Making a bootstrap see the offset charge of a Cooper-pair box with Josephson energy −6 cos φ + 0.25 cos 4φ

An island has H = 4(n − g)² + V in units of e²/2C, with V = −6 cos φ + 0.25 cos 4φ and offset charge g = 0.4. The phase has period 2π, and n = −i d/dφ counts Cooper pairs, with no cut-off. Bound the ground energy E₀.

Bounds, including those on ε and the shift, are rounded outwards (lower ones down, upper ones up). Gaps and percentages come from the printed numbers.

The charging energy is 4n² − 3.2n + 0.64. With u = exp(iφ), n − g has the same commutators as n, so squares alone can't prove more than the ground energy at g = 0. But charges are integers, which makes P = n(n − 1) nonnegative.

The bound that ignores the offset is min ε, where ε is the local energy of any exp F at g = 0. Take
  F = 0.73 cos φ − 0.01 cos 4φ
  ∂F = −0.73 sin φ + 0.04 sin 4φ
  ε = −1.069 − 3.08 cos φ + 1.0658 cos 2φ + 0.1168 cos 3φ − 0.39 cos 4φ − 0.1168 cos 5φ + 0.0032 cos 8φ
A sum of squares proves ε ≥ −3.48, so E₀ ≥ −3.48. With more harmonics,
  F = 1.12 cos φ − 0.12 cos 2φ + 0.02 cos 3φ − 0.01 cos 4φ
  ε = −2.6344 − 0.3776 cos φ + 0.2816 cos 2φ − 0.176 cos 3φ − 0.006 cos 4φ − 0.2368 cos 5φ + 0.0456 cos 6φ − 0.0096 cos 7φ + 0.0032 cos 8φ
Now ε ≥ −3.12, so E₀ ≥ −3.12. On the charge states −1, 0, 1, 2,
  H = [7.84, −3, 0, 0; −3, 0.64, −3, 0; 0, −3, 1.44, −3; 0, 0, −3, 10.24],
and the vector (0.28, 1, 0.85, 0.2) gives E₀ ≤ −2.767.

Level L imposes ⟨O†O⟩ ≥ 0 on products of up to L of V's exponentials, or up to L − 1 and one charge, and ⟨O†PO⟩ ≥ 0 on products of up to L − 1. The duals are checked exactly. The gap is the distance to the best upper bound, relative to the shift E₀(g) − E₀(0) ≈ 0.0443.

L | free moments | lower bound without P | with P | gap | seconds
1 | 10 | −3.307 | −3.307 | 12 | 0.02
2 | 32 | −2.834 | −2.809 | 0.46 | 0.05
3 | 56 | −2.8328904 | −2.7885999 | 4.7×10⁻⁵ | 0.2
4 | 80 | −2.832890028 | −2.788597806 | 2.3×10⁻⁸ | 0.6

A trial state with |n| ≤ 30 gives E₀ ≤ −2.788597805. At g = 0, the last bound without P and a similar trial state put E₀(0) in [−2.832890028, −2.832890027], so the shift lies in [0.044292221, 0.044292223]. At level 2 the heaviest term with P is about 1.1 O†PO, with O ≈ 1 − 0.2u − 0.3u⁻¹, rounded to tenths and without any smaller terms.

kept at level 3 (selected cases) | lower bound | part of the full gain
no P | −2.83290 | 0%
only ⟨P⟩ ≥ 0 | −2.83290 | 0%
⟨O†PO⟩ with up to one exponential | −2.80722 | 58.0%
everything | −2.78860 | 100%

The last optimum without P has ⟨n⟩ = g and ⟨n(n − 1)⟩ = 0.097, so ⟨P⟩ ≥ 0 by itself doesn't exclude it.

As the offset varies:

g | E₀, from level 3 and a trial state
0.1 | [−2.828332, −2.828319]
0.2 | [−2.8162477, −2.8162377]
0.3 | [−2.8010750, −2.8010682]
0.5 | [−2.7837874, −2.7837863]